Raising a lower bound a few Pauli strings at a time: 10 electrons in 8 orbitals of formyl chloride with its C–Cl bond stretched to 3.40 Å

Formyl chloride (CHClO, SMILES O=CCl), with its C–Cl bond stretched from 1.74 to 3.40 Å. It lies in the xy plane. Bond lengths in Å: O–C 1.18. We keep 10 electrons in 8 localized RHF/6-31G orbitals, and freeze the other 22. Filled in the mean field: 1 = σ(O–C), 2 = σ(C–Cl), 3 = πz(O–C), 4 = pz(Cl), 5 = p(Cl). Empty: 6 = πz*(O–C), 7 = σ*(O–C–Cl), 8 = σ*(O–C).

We keep only the states in which each of the orbital pairs (1, 8), (2, 7) and (3, 6) holds one up and one down electron. Orbitals 4 and 5 stay full. Each electron is then a qubit, which is 0 in the first orbital of its pair and 1 in the second. Qubits 1, 2 and 3 are the pairs' up electrons, and 4, 5 and 6 their down electrons. Leaving out states can only raise the energy, so a lower bound for these qubits is not one for the whole active space. In Pauli strings, with rounded coefficients in millihartree and without its constant or any very small terms, H is defined as the average of this sum and its image under the exchange of qubits 1 ↔ 4, 2 ↔ 5 and 3 ↔ 6:
−197 X1 − 1609 Z1 + 179 X2 − 292 Z2 − 162 X3 − 462 Z3 − 13 X1X2 − 12 X1Z2 + 8 Z1X2 − 14 Z1Z2 + 173 X1X3 + 77 X1Z3 − 21 Y1Y3 + 23 Z1X3 − 6 Z1Z3 + 170 X1X4 + 42 X1Z4 + 22 Z1Z4 − 21 X1X5 − 6 X1Z5 + 2 Z1X5 − 8 Z1Z5 + 251 X1X6 + 95 X1Z6 + 33 Z1X6 + 24 Z1Z6 − 17 X2X3 − 10 X2Z3 − 11 Z2X3 + 97 X2X5 − 164 X2Z5 + 76 Z2Z5 − 24 X2X6 − 15 X2Z6 − 9 Z2X6 + 2 Z2Z6 + 160 X3X6 + 126 X3Z6 + 30 Z3Z6

E₀ is the lowest eigenvalue of this H. Its energy is linear in the moments, the expectation values of Pauli strings. As H is real, we can take the state to be real, so that strings with an odd number of Y's have moment zero. We also average the state over the exchange, so that a string and its image have the same moment. Minimizing ⟨H⟩ over all values of the moments that meet a chosen set of necessary conditions is a semidefinite program, and gives a lower bound (the moment or sum-of-squares hierarchy, or bootstrap).

The conditions that we impose are:
- Box bounds: every moment is within ±1.
- The square O†O has ⟨O†O⟩ ≥ 0 for every real combination O of the operators in a chosen basis, so that their moment matrix ⟨A†B⟩ is positive semidefinite. The basis can hold 1 and any string on one or two qubits, times i if it has an odd number of Y's. Products follow from X² = Y² = Z² = 1, XY = iZ, YZ = iX and ZX = iY. A moment enters the program when it first appears in H or in a condition, so a larger basis can bring new unknowns. So we test a candidate on the known part of its matrix, leaving out the operators whose products with it are new moments.

This H is small enough to diagonalize, so we do that first. To make a trial state, we take the main kets of the exact lowest state, and optimize and round their amplitudes. This trial state, which we don't normalize, gives an upper bound. Its kets give the qubits in order, with Z = 1 on 0 and Z = −1 on 1.
ψ = 200|000000⟩ − 42|010010⟩ − 34|001001⟩ + 24|010000⟩ + 24|000010⟩ − 10|100100⟩ − 10|001100⟩ − 10|100001⟩ − 8|001000⟩ − 8|000001⟩ + 7|011011⟩ − 6|101000⟩ − 6|000101⟩ − 4|011001⟩ − 3|001011⟩ + 2|011010⟩ + 2|110110⟩ + 2|011110⟩ − 2|101001⟩ − 2|001101⟩ + 2|101101⟩ + 2|010011⟩ + 2|110011⟩ − |110100⟩ − |011100⟩ + |001010⟩ + |111010⟩ − |100110⟩ − |001110⟩ − |110001⟩ − |100011⟩ + |010111⟩
Its energy is U ≈ −2311.582, and its correlation energy, counted from its first ket, is 75. By the gap we mean U minus the lower bound, and by a gain or loss a rise or fall of the lower bound. We also use E₀ to judge our progress and decide when to stop.

We start with these operators in the basis:
Basis: 1, X1, Z1, X2, Z2, X3, Z3, X4, Z4, X5, Z5, X6, Z6
The bound is then −2815.

At each step we look for single operators or small groups that would rule out the current minimizer, and shortlist them, mainly by cheap estimates that use ψ. We try each candidate by solving again, and keep the one that raises the bound most per operator. Those that we show or work through are picked afterwards: the winner, and a sample that favours large gains and violations. Choices are made before rounding, and ties or very near ties are broken arbitrarily. Gains, losses and computed bounds follow from the rounded gaps, so a very small gain or loss shows as zero. Moments, matrix entries, weights and other diagnostics are each rounded from unrounded values, so they can disagree in the last digits, or show as zero when small. Numbers are computed in floating point unless they are called proved. Proved bounds are rounded outwards, and the windows between them come from the printed numbers, as do percentages. By the minimizer we mean the optimal moments, taken near their analytic centre if they aren't unique.

In tables, O combines the new operators, and perhaps some already in the basis, so that its square has a negative average at the minimizer.

Steps 1 to 3, showing only what we keep:
step | gap | add | O | ⟨O†O⟩ | in ψ | gain
1 | 503 | iY1 | X1 + 0.7 iY1 + 0.7 X4 | −0.82 | 0.47 | 244
2 | 258.8 | iY3 | iY1 − iY3 + 0.6 X1 − 0.6 X3 | −1.7 | 0.28 | 144.0
3 | 114.8 | iY2 | X2 + 0.8 iY2 + 0.7 X5 | −0.56 | 0.19 | 71.0

The dual solution is a certificate: it writes ⟨H⟩ as the bound plus nonnegative terms, such as weighted squares. A term's slack is its value in ψ, so the slacks add up to the gap and show where the bound, or ψ, falls short. In a tight certificate, an operator's square can therefore have a large weight only if the operator nearly annihilates ψ. A certificate's split into squares isn't unique, so squares that we quote in different places can come from different splits. If a square averages to −v at the minimizer, forcing it up to zero should raise the bound by about kv²/2, where k is its stiffness. A new operator often gains more than that, since it allows other squares too. One extra solve gives the stiffness of every square: 1/k = gᵀ(∇²Φ)⁻¹g, where g is the gradient of that average with respect to the independent moments, and Φ = −μ Σ log det is the interior-point solver's barrier, summed over the blocks and scalar inequalities, at the central path's point with μ = gap/200.

Step 4. The gap is 43.8. We try 30 candidates, and show 10.
The off-diagonal moments that lower the minimizer's energy most, relative to ψ, are ⟨X2⟩ = −0.02 (0.17 in ψ; coefficient 179 in ⟨H⟩, counting every term with this moment), ⟨X2X5⟩ = −0.72 (−0.36 in ψ; coefficient 97 in ⟨H⟩) and ⟨X3X6⟩ = −0.40 (−0.32 in ψ; coefficient 160 in ⟨H⟩).
add | lowest eigenvector of the enlarged matrix | eigenvalue −v | eigenvector's square in ψ | k | kv²/2 | gain
X1Z6, iY1Z6 | 0.5 X1 − 0.5 X1Z6 + 0.5 iY1 − 0.5 iY1Z6 + … | −0.070 | 0.010 | 2200 | 5.4 | 2.4
iY2Z4 | 0.7 iY2 + 0.5 X2 − 0.4 iY2Z4 + 0.3 X5 + … | −0.041 | 0.064 | 1000 | 0.8 | 0.8
X2X5 | 0.4 X2X5 − 0.4 Z2 − 0.4 Z5 + 0.7 + … | −0.23 | 0.087 | 390 | 10 | 23.4
X2Z5 | 0.7 X2 + 0.4 X5 + 0.4 iY2 − 0.4 X2Z5 + … | −0.23 | 0.083 | 350 | 9.3 | 32.8
Z2Z5 | 0.5 Z2 + 0.5 Z5 − 0.5 Z2Z5 − 0.5 | −0.42 | 0.16 | 190 | 17 | 8.1
Z2Z6 | 0.5 Z2 + 0.5 Z6 − 0.5 Z2Z6 − 0.5 + … | −0.27 | 0.007 | 34 | 1.2 | 0.7
Z3Z5 | 0.5 Z3 + 0.5 Z5 − 0.5 Z3Z5 − 0.5 + … | −0.27 | 0.007 | 34 | 1.2 | 0.7
X3X6 | 0.4 Z3 + 0.4 Z6 − 0.3 X3X6 − 0.8 + … | −0.094 | 0.015 | 1600 | 7.1 | 6.2
iZ4Y5 | 0.7 X5 + 0.5 iZ4Y5 + 0.5 X2 + … | −0.080 | 0.11 | 270 | 0.9 | 0.8
Z4Z6 | 0.5 Z4 − 0.5 Z6 + 0.5 Z4Z6 − 0.5 + … | −0.044 | 0.019 | 2500 | 2.4 | 1.4
We keep X2Z5. To see why X2Z5 and X2 go together, note that X2Z5|000000⟩ = X2|000000⟩. So this ket of ψ is annihilated by X2Z5 − X2. Its square averages to 0.22 in ψ, against 1.0 for X2Z5 alone. The new certificate has X2Z5 in the square of X2 − 0.57 X2Z5 + 0.41 iY2 + 0.44 + …, with weight 121, and its cross terms with X2Z5 supply −60 of the coefficient −164 of ⟨X2Z5⟩ in ⟨H⟩.

Step 5. The gap is 10.97. We try 30 candidates, and show 6.
Terms with most slack, taking at most one from each block: the square of X3 + 0.89 iY3 + 0.45 X1 − 0.7 + … with weight 134 has 6.6.
The minimizer has ⟨Z1Z6⟩ = 0.822 (0.93 in ψ), ⟨Z1⟩ = 0.986 and ⟨Z3⟩ = 0.905. For O = Z3 + Z4 − Z3Z4 − 1,
⟨O†O⟩ = 4 + 4⟨Z1Z6⟩ − 4⟨Z1⟩ − 4⟨Z3⟩ = 4.00 + 3.29 − 3.94 − 3.62 = −0.27, against 0.041 in ψ.
Adding Z3Z4 would bring in 9 new moments, and give the enlarged matrix the lowest eigenvalue −0.069, whose eigenvector's square has stiffness 4300, which suggests a gain of 10. It gains 2.16.
Other candidates:
add | eigenvector | −v | in ψ | k | kv²/2 | gain
Z1Z4 | 0.5 Z1 + 0.5 Z4 − 0.5 Z1Z4 − 0.5 + … | −0.024 | 0.010 | 5000 | 1.4 | 0.61
X1Z6, iY1Z6 | 0.5 X1 + 0.5 iY1 − 0.5 X1Z6 − 0.5 iY1Z6 + … | −0.069 | 0.010 | 4300 | 10 | 2.27
Z1Z6 | 0.5 Z1 + 0.5 Z6 − 0.5 Z1Z6 − 0.5 + … | −0.069 | 0.010 | 4300 | 10 | 2.16
X3X6 | 0.4 Z3 + 0.4 Z6 − 0.3 X3X6 − 0.8 + … | −0.090 | 0.015 | 1500 | 6.1 | 5.86
Z3Z6 | 0.5 Z3 + 0.5 Z6 − 0.5 Z3Z6 − 0.5 + … | −0.16 | 0.11 | 360 | 4.6 | 2.23
We keep X3X6.

Step 6. The gap is 5.11. We try 30 candidates, and show 11.
The minimizer has ⟨X2X3Z5X6⟩ = 0.423 (−0.08 in ψ; coefficient 0 in ⟨H⟩), ⟨Z2⟩ = 0.842 and ⟨Z2Z3X5⟩ = 0.387. For O = X2Z5 + 0.8 iY2Z5 − 0.4 Z6 − 0.4 X3X6,
⟨O†O⟩ = 1.96 − 1.6⟨Z2⟩ − 0.8⟨Z2Z3X5⟩ − 0.8⟨X2X3Z5X6⟩ = 1.960 − 1.347 − 0.310 − 0.338 = −0.035, against 0.40 in ψ.
Adding iY2Z5 would bring in the new moments ⟨Y2Y5⟩, ⟨Y1Y2Z5⟩ and ⟨Y2Y3Z5⟩, and give eigenvalue −0.054 and stiffness 210, so we expect 0.31. It gains 0.42.
Other candidates:
add | eigenvector | −v | in ψ | k | kv²/2 | gain
iX1Y4 | 0.8 Z4 − 0.4 Z6 + 0.08 iX1Y4 − 0.2 + … | −0.0062 | 0.017 | 21000 | 0.40 | 0.23
iY1X4 | 0.8 Z1 − 0.5 Z3 + 0.08 iY1X4 − 0.3 + … | −0.0060 | 0.014 | 23000 | 0.41 | 0.25
Z1Z4 | 0.5 Z1 + 0.5 Z4 − 0.5 Z1Z4 − 0.5 + … | −0.020 | 0.010 | 1900 | 0.38 | 0.20
X1X6 | 0.4 Z6 + 0.4 Z1 − 0.09 X1X6 − 0.8 + … | −0.0072 | 0.0059 | 71000 | 1.8 | 0.78
Z1Z6 | 0.5 Z1 − 0.5 Z1Z6 + 0.5 Z6 − 0.5 + … | −0.038 | 0.010 | 1000 | 0.72 | 0.72
X2X5 | 0.5 X2 − 0.3 Z5 + 0.2 X2X5 + 0.5 + … | −0.017 | 0.0032 | 4300 | 0.62 | 1.04
X3Z4 | 0.8 X3 + 0.4 iY3 − 0.4 X3Z4 + 0.2 + … | −0.0091 | 0.0056 | 58000 | 2.4 | 0.86
iX3Y6 | 0.6 X3X6 + 0.5 iX3Y6 − 0.5 X2Z5 + 0.2 Z6 + … | −0.16 | 0.088 | 52 | 0.67 | 0.87
iY3X6 | 0.6 X3X6 + 0.5 iY3X6 − 0.5 X2Z5 + 0.2 Z3 + … | −0.16 | 0.086 | 49 | 0.63 | 0.91
Z5Z6 | 0.6 Z5Z6 − 0.6 X2 + 0.4 X2Z5 − 0.2 Z5 + … | −0.10 | 0.017 | 82 | 0.41 | 0.93
We keep X2X5.

Step 7. The gap is 4.07. We try 29 candidates, and show 7.
Terms with most slack: the square of X1 + 0.95 iY1 + 0.45 X3 − 0.74 + … with weight 198 has 1.6.
The minimizer has ⟨Z1Z6⟩ = 0.877 (0.93 in ψ), ⟨Z1⟩ = 0.986 and ⟨Z3⟩ = 0.929. For O = X1 + iY1 − X1Z6 − iY1Z6,
⟨O†O⟩ = 4 − 4⟨Z1⟩ − 4⟨Z3⟩ + 4⟨Z1Z6⟩ = 4.000 − 3.944 − 3.716 + 3.508 = −0.152, against 0.041 in ψ.
Adding X1Z6 and iY1Z6 would bring in 14 new moments, and give eigenvalue −0.039 and stiffness 1200, so we expect 0.91. They gain 0.78, and separately they gain 0.29 and 0.06.
Other candidates:
add | eigenvector | −v | in ψ | k | kv²/2 | gain
iY1X4 | 0.8 Z1 − 0.5 Z3 + 0.08 iY1X4 − 0.2 + … | −0.0059 | 0.015 | 24000 | 0.42 | 0.21
Z1Z6 | 0.5 Z1 − 0.5 Z1Z6 + 0.5 Z6 − 0.5 + … | −0.039 | 0.010 | 930 | 0.71 | 0.67
X3X4 | 0.4 Z3 + 0.4 Z4 − 0.08 X3X4 − 0.8 + … | −0.0071 | 0.0058 | 70000 | 1.8 | 0.61
X3Z4 | 0.8 X3 + 0.4 iY3 − 0.4 X3Z4 + 0.2 + … | −0.0090 | 0.0056 | 62000 | 2.5 | 0.79
iX3Y6 | 0.6 X3X6 + 0.6 iX3Y6 − 0.4 X2Z5 + 0.3 Z6 + … | −0.11 | 0.061 | 20 | 0.12 | 0.41
iY3X6 | 0.6 X3X6 + 0.6 iY3X6 − 0.4 X2Z5 + 0.2 X2 + … | −0.11 | 0.059 | 20 | 0.12 | 0.45
We keep X3Z4.

Step 8. The gap is 3.28. We try 29 candidates, and show 7.
Off the diagonal, the energy is lowered most by ⟨X1X6⟩ = −0.094 (−0.083 in ψ; coefficient 251 in ⟨H⟩), ⟨X1⟩ = 0.020 (0.009 in ψ; coefficient −197 in ⟨H⟩) and ⟨X3X6⟩ = −0.329 (−0.317 in ψ; coefficient 160 in ⟨H⟩).
The minimizer has ⟨Z2X3X6⟩ = −0.43 (−0.28 in ψ; coefficient 0 in ⟨H⟩), ⟨X2X3Z5X6⟩ = 0.21 (−0.08 in ψ; coefficient 0 in ⟨H⟩) and ⟨Z3⟩ = 0.929. For O = X3X6 + 0.9 iX3Y6 + 0.4 Z2 − 0.2 X2Z5,
⟨O†O⟩ = 2.01 − 1.8⟨Z3⟩ + 0.8⟨Z2X3X6⟩ − 0.4⟨X2X3Z5X6⟩ = 2.010 − 1.672 − 0.344 − 0.084 = −0.090, against 0.13 in ψ.
Adding iX3Y6 would bring in the new moments ⟨Y3Y6⟩, ⟨Y1X3Y6⟩ and ⟨Y2X3Y6⟩, and give eigenvalue −0.12 and stiffness 18, so we expect 0.13. It gains 0.42.
Other candidates:
add | eigenvector | −v | in ψ | k | kv²/2 | gain
X1X3, iY1X3 | 0.5 iY1X3 + 0.4 X1X3 + 0.4 iY1 + 0.4 X1 + … | −0.0056 | 0.0024 | 11000 | 0.17 | 0.24
Z1X6 | 0.5 Z1X6 − 0.4 X2 − 0.4 iY2 − 0.4 X6 + … | −0.054 | 0.010 | 260 | 0.38 | 0.33
iY2Z5 | 0.6 X2Z5 + 0.5 iY2Z5 − 0.3 Z6 + 0.3 X3Z4 + … | −0.034 | 0.060 | 390 | 0.23 | 0.47
Z3Z5 | 0.6 Z3Z5 + 0.4 X2Z5 − 0.4 X2 − 0.3 Z3 + … | −0.11 | 0.045 | 20 | 0.12 | 0.16
iY3X6 | 0.6 X3X6 + 0.6 iY3X6 − 0.4 X2Z5 + 0.2 X2 + … | −0.12 | 0.069 | 18 | 0.13 | 0.36
iZ4Y5 | 0.6 X5 + 0.5 iZ4Y5 − 0.4 X3Z4 + 0.3 X3 + … | −0.071 | 0.018 | 170 | 0.43 | 0.30
We keep iY2Z5. Note that iY2Z5|000000⟩ = −X2Z5|000000⟩. So this ket of ψ is annihilated by iY2Z5 + X2Z5. Its square averages to 0.22 in ψ, against 1.0 for iY2Z5 alone. The new certificate has iY2Z5 in the square of Z5 + 0.77 X2Z5 + 0.77 iY2Z5 − 2.54 + …, with weight 8.5.

Step 9. The gap is 2.808. We try 30 candidates, and show 9.
Terms with most slack: the square of X1 + 0.95 iY1 + 0.53 X3 + 0.39 iY3 + … with weight 364 has 1.2.
The minimizer has ⟨Z1Z2⟩ = 0.908 (0.881 in ψ), ⟨X2X5⟩ = −0.374 and ⟨X2Z5⟩ = 0.253. For O = Z2 − 0.9 Z1 + 0.4 iY2X5 − 0.2 iY2Z5,
⟨O†O⟩ = 2.01 − 1.8⟨Z1Z2⟩ + 0.8⟨X2X5⟩ − 0.4⟨X2Z5⟩ = 2.010 − 1.634 − 0.299 − 0.101 = −0.024, against 0.026 in ψ.
Adding iY2X5 would bring in the new moments ⟨Y1Y2X5⟩ and ⟨Y2Y3X5⟩, and give eigenvalue −0.049 and stiffness 90, so we expect 0.11. It gains 0.429.
Gains from other candidates: iY5 → 0.370; iZ1Y2 → 0.103; Z1Z3 → 0.108; iX2Y5 → 0.363; Z2X5 and Z2Z6 → 0.347; iZ2Y5 → 0.366; iY2Z6 → 0.111; iY3X6 → 0.236.
We keep iY2X5. Note that iY2X5|000000⟩ = −X2X5|000000⟩. So this ket of ψ is annihilated by iY2X5 + X2X5. Its square averages to 0.22 in ψ, against 1.0 for iY2X5 alone. The new certificate has iY2X5 in the square of X2 + 0.95 iY2 + 0.81 X2X5 + 0.71 iY2X5 + …, with weight 26, and its cross terms with iY2X5 supply −37 of the coefficient −164 of ⟨X2Z5⟩ in ⟨H⟩.

Step 10. The gap is 2.379. We try 32 candidates, and show 11.
The minimizer has ⟨Z1Z4⟩ = 0.950 (0.99 in ψ), ⟨Z1⟩ = 0.9867 and ⟨X1X4⟩ = −0.096. For O = X4 + 0.5 iY4 − 0.5 Z1X4 + 0.1 X1,
⟨O†O⟩ = 1.51 − 2⟨Z1⟩ + 0.2⟨X1X4⟩ + 0.5⟨Z1Z4⟩ = 1.5100 − 1.9734 − 0.0192 + 0.4750 = −0.0076, against 0.0079 in ψ.
Adding iY4 and Z1X4 would bring in 15 new moments, and give eigenvalue −0.0089 and stiffness 36000, so we expect 1.4. They gain 0.696, and separately they gain 0.119 and 0.002.
Gains from other candidates: X1X3 and iX1Y3 → 0.313; Z1X3 → 0.210; Z1X3, iZ1Y3 and Z1X6 → 0.497; iZ1Y3 → 0.338; X1Z4 → 0.343; iY1Z4 → 0.103; iZ2Y5 → 0.004; iX3Y6 → 0.132; iY3X6 → 0.110; Z4Z6 → 0.160.
We keep iY4 and Z1X4. Note that iY4|000000⟩ = −X4|000000⟩. So this ket of ψ is annihilated by iY4 + X4. Its square averages to 0.023 in ψ, against 1.0 for iY4 alone. The new certificate has iY4 in the square of X4 + 0.98 iY4 + 0.11 X1 + 0.06 X3Z4 + …, with weight 659, and its cross terms with iY4 supply 77 of the coefficient 251 of ⟨X1X6⟩ in ⟨H⟩.

Step 11. The gap is 1.683. We try 29 candidates, and show 7.
add | eigenvector | −v | in ψ | k | kv²/2 | gain
iZ1Y2 | 0.7 X2 + 0.4 X5 + 0.3 iZ1Y2 − 0.3 X2X5 + … | −0.0030 | 0.0064 | 4800 | 0.022 | 0.068
Z1X6 | 0.6 X2 − 0.4 Z1X6 + 0.4 X6 + 0.3 iY2Z5 + … | −0.0091 | 0.0033 | 540 | 0.022 | 0.024
X2X6 | 0.6 Z2 − 0.4 X3 − 0.4 iY3 + 0.06 X2X6 + … | −0.0028 | 0.0051 | 5300 | 0.021 | 0.044
iZ3Y4 | 0.7 X3 + 0.4 iY3 − 0.2 X3Z4 − 0.1 iZ3Y4 + … | −0.0015 | 0.0013 | 62000 | 0.070 | 0.277
iX3Y6 | 0.5 iX3Y6 + 0.4 X3X6 − 0.3 X2 + 0.3 X2X5 + … | −0.030 | 0.0066 | 74 | 0.033 | 0.067
iY3X6 | 0.5 iY3X6 + 0.4 X3X6 − 0.4 X2 + 0.3 X2X5 + … | −0.028 | 0.0063 | 72 | 0.028 | 0.052
Z3X6 | 0.7 X3 + 0.7 iY3 + 0.2 Z3X6 − 0.1 + … | −0.00093 | 0.0010 | 390000 | 0.17 | 0.160
We keep iZ3Y4.

Step 12. The gap is 1.406. We try 29 candidates, and show 7.
add | eigenvector | −v | in ψ | k | kv²/2 | gain
iY1X3 | 0.6 Z3 + 0.4 Z6 − 0.4 Z2 + 0.05 iY1X3 + … | −0.0017 | 0.0077 | 33000 | 0.048 | 0.058
iX3Y4 | 0.5 Z3 − 0.4 Z5 + 0.3 X2X5 + 0.08 iX3Y4 + … | −0.0044 | 0.0057 | 5200 | 0.050 | 0.203
Z3Z4 | 0.5 Z3Z4 − 0.5 X1 − 0.5 iY1 − 0.2 Z1 + … | −0.010 | 0.0033 | 200 | 0.010 | 0.037
iX3Y6 | 0.5 iX3Y6 + 0.4 X3X6 − 0.3 X2 + 0.3 Z6 + … | −0.030 | 0.0070 | 82 | 0.037 | 0.057
X3Z6 | 0.6 X3 + 0.5 iY3 − 0.3 X3Z6 − 0.3 + … | −0.0028 | 0.0025 | 43000 | 0.17 | 0.116
iY3X6 | 0.5 iY3X6 + 0.4 X3X6 − 0.4 X2 + 0.3 X2X5 + … | −0.027 | 0.0061 | 77 | 0.028 | 0.037
Z3X6 | 0.5 Z3X6 + 0.5 X3Z4 + 0.4 iY3 − 0.4 X6 + … | −0.0040 | 0.0027 | 2900 | 0.023 | 0.061
We keep iX3Y4.

Step 13. The gap is 1.203. We try 29 candidates, and show 8.
Terms with most slack: the square of X4 + 0.96 iY4 + 0.47 X3 + 0.36 X1 + … with weight 373 has 0.51.
add | eigenvector | −v | in ψ | k | kv²/2 | gain
Z1Z2 | 0.4 Z2 + 0.4 Z1Z2 − 0.4 Z1 − 0.5 + … | −0.0023 | 0.0014 | 5200 | 0.014 | 0.022
iX1Y4 | 0.5 Z4 + 0.5 Z1 − 0.3 Z2 + 0.1 iX1Y4 + … | −0.0054 | 0.0012 | 5500 | 0.080 | 0.079
iY2Z3 | 0.7 Z2 + 0.3 iY2X5 − 0.1 iY2Z3 − 0.4 + … | −0.0015 | 0.0043 | 20000 | 0.023 | 0.036
iY2Z6 | 0.7 Z2 + 0.3 iY2X5 − 0.1 iY2Z6 − 0.4 + … | −0.0015 | 0.0041 | 15000 | 0.017 | 0.037
iX3Y6 | 0.5 iX3Y6 + 0.4 X3X6 − 0.3 X2 + 0.3 Z6 + … | −0.027 | 0.0056 | 85 | 0.031 | 0.073
iY3X6 | 0.5 iY3X6 + 0.4 X3X6 + 0.3 Z3 + 0.3 X2X5 + … | −0.027 | 0.0048 | 81 | 0.030 | 0.038
iY4X6 | 0.4 Z3 + 0.4 Z6 − 0.3 Z5 + 0.08 iY4X6 + … | −0.0056 | 0.0014 | 17000 | 0.27 | 0.173
iY5X6 | 0.6 X2X5 + 0.6 iY2X5 − 0.3 X2Z5 + 0.04 iY5X6 + … | −0.0015 | 0.0028 | 13000 | 0.015 | 0.031
We keep iY4X6.

Step 14. The gap is 1.030. We try 29 candidates, and show 6.
add | eigenvector | −v | in ψ | k | kv²/2 | gain
iX1Y4 | 0.6 Z4 + 0.4 Z1 − 0.3 Z2 + 0.1 iX1Y4 + … | −0.0064 | 0.00094 | 6700 | 0.14 | 0.103
iY1X4 | 0.7 Z4 + 0.4 Z1 − 0.3 Z2 + 0.1 iY1X4 + … | −0.0062 | 0.0011 | 6600 | 0.13 | 0.087
X1X5, iY1X5 | 0.5 X2 + 0.4 X2X5 + 0.4 iY2X5 + 0.4 iY2 + … | −0.00057 | 0.00081 | 98000 | 0.016 | 0.033
iY2Z6 | 0.7 Z2 + 0.4 iY2X5 − 0.1 iY2Z6 − 0.4 + … | −0.0011 | 0.0039 | 20000 | 0.012 | 0.027
iX3Y6 | 0.5 iX3Y6 + 0.4 X3X6 − 0.4 X2 + 0.3 X2X5 + … | −0.024 | 0.0049 | 79 | 0.023 | 0.034
iY3X6 | 0.5 iY3X6 + 0.4 X3X6 − 0.3 X2 + 0.3 X2X5 + … | −0.025 | 0.0031 | 79 | 0.025 | 0.043
We keep iX1Y4.

Step 15. The gap is 0.927. We try 29 candidates, and show 10.
add | eigenvector | −v | in ψ | k | kv²/2 | gain
iY6 | 0.5 X6 + 0.5 iY6 − 0.5 X2Z5 + 0.4 X2 + … | −0.0077 | 0.00095 | 420 | 0.012 | 0.023
iX1Y5, Y1Y5 | 0.5 X2X5 + 0.4 iY2X5 − 0.4 X2Z5 + 0.4 + … | −0.00087 | 0.0015 | 76000 | 0.029 | 0.053
iZ1Y6 | 0.5 X2Z5 − 0.4 X6 − 0.4 X2 − 0.4 iZ1Y6 + … | −0.0064 | 0.0024 | 500 | 0.010 | 0.058
Z2X5 | 0.5 X3 − 0.5 Z2X5 + 0.5 iY3 + 0.4 X5 + … | −0.0090 | 0.00082 | 330 | 0.013 | 0.019
Z3X5 | 0.5 X2 − 0.5 X2X5 − 0.3 iY2X5 + 0.1 Z3X5 + … | −0.0021 | 0.0039 | 4900 | 0.011 | 0.023
iX3Y6 | 0.5 iX3Y6 + 0.4 X3X6 − 0.4 X2 − 0.3 Z1X4 + … | −0.020 | 0.0053 | 91 | 0.018 | 0.040
iY3X6 | 0.5 iY3X6 + 0.4 X3X6 − 0.3 Z1X4 − 0.3 X2 + … | −0.023 | 0.0042 | 91 | 0.024 | 0.051
Z3X6 | 0.5 iY3 + 0.5 Z3X6 + 0.4 X3Z4 − 0.4 X6 + … | −0.0014 | 0.0019 | 6800 | 0.007 | 0.015
iZ4Y6 | 0.5 X2Z5 − 0.5 X6 − 0.4 X2 − 0.4 iZ4Y6 + … | −0.0066 | 0.0026 | 480 | 0.010 | 0.045
X5X6 | 0.5 X2X5 + 0.5 iY2X5 + 0.4 X3 − 0.03 X5X6 + … | −0.00088 | 0.0015 | 52000 | 0.020 | 0.055
We keep iZ1Y6.

Step 16. The gap is 0.869. We try 29 candidates, and show 8.
Terms with most slack: the square of X1 + 0.92 iY1 + 0.57 X3 + 0.46 iY3 + … with weight 300 has 0.43.
add | eigenvector | −v | in ψ | k | kv²/2 | gain
iY1Z4 | 0.5 X3Z4 + 0.4 iY1Z4 − 0.4 iY1 + 0.3 iY3 + … | −0.0016 | 0.00089 | 3600 | 0.005 | 0.040
iZ1Y4 | 0.6 iZ1Y4 + 0.4 Z1X4 − 0.4 X2 + 0.3 X2Z5 + … | −0.0024 | 0.00068 | 1500 | 0.004 | 0.037
iX1Y6 | 0.5 Z1 + 0.4 X6 + 0.4 iZ1Y6 + 0.07 iX1Y6 + … | −0.0012 | 0.0011 | 5800 | 0.004 | 0.009
X2X6 | 0.5 X3 + 0.4 Z1 + 0.4 iY3 − 0.04 X2X6 + … | −0.0012 | 0.0019 | 13000 | 0.009 | 0.034
X2X6, X5X6 | 0.5 X3 + 0.5 iY3 + 0.3 Z1 − 0.3 Z2 + … | −0.0024 | 0.0025 | 9900 | 0.029 | 0.081
iX3Y6 | 0.5 iX3Y6 + 0.4 X3X6 − 0.3 X2 + 0.3 + … | −0.014 | 0.0043 | 80 | 0.008 | 0.019
iY3X6 | 0.5 iY3X6 + 0.4 X3X6 − 0.3 X2 + 0.3 Z3 + … | −0.016 | 0.0028 | 79 | 0.010 | 0.034
X5X6 | 0.5 X3 + 0.5 iY2X5 + 0.5 iY3 − 0.03 X5X6 + … | −0.00089 | 0.0014 | 40000 | 0.016 | 0.038
We keep X2X6 and X5X6.

With 18 operators added, the bound is −2312.370 and the gap is 0.788. We stop here to keep the program small.

Putting every allowed operator into the basis would leave a gap of 0.504.

To see which of the first 15 choices still matter, we take each out of the final basis in turn:
operators | gain when added | loss if removed now
iY1 | 244 | 0.831
iY3 | 144.0 | 5.91
iY2 | 71.0 | 4.87
X2Z5 | 32.8 | 2.49
X3X6 | 5.86 | 5.09
X2X5 | 1.04 | 0.439
X3Z4 | 0.79 | 0.036
iY2Z5 | 0.47 | 0.067
iY2X5 | 0.429 | 0.152
iY4, Z1X4 | 0.696 | 0.566
iZ3Y4 | 0.277 | 0.243
iX3Y4 | 0.203 | 0.309
iY4X6 | 0.173 | 0.184
iX1Y4 | 0.103 | 0.086
iZ1Y6 | 0.058 | 0.038

The sum-of-squares certificate for the conditions that we chose, rounded to rational numbers and verified in exact arithmetic, proves E₀ ≥ −2312.370. These are some of its main squares:
weight | operator | slack
527 | X1 + 0.98 iY1 + 0.13 X4 − 0.09 iZ1Y6 + … | 0.28
181 | X3 + 0.9 iY3 + 0.46 X4 + 0.44 iY4 + … | 0.22
124 | Z4 + 0.33 X4 + 0.23 iY4 − 1.19 + … | 0.07
77 | iY4 + X4 + 0.14 Z1 − 0.17 + … | 0.05
70 | X2 + 0.85 iY2 + 0.43 X2X5 + 0.5 + … | 0.06
16 | iY2X5 + 0.89 X2X5 + 0.68 Z2 − 0.28 X5 + … | 0.04
Note that X1|000000⟩ = −iY1|000000⟩. So this ket of ψ is annihilated by X1 + iY1. Its square averages to 0.023 in ψ, against 1.0 for X1 alone.

With the trial state, we have proved −2312.370 ≤ E₀ ≤ −2311.581, a window of 0.789, or 1.1% of ψ's correlation energy. Our earlier diagonalization gave E₀ ≈ −2312.086, so the lower bound is off by 0.284 and the upper by 0.505.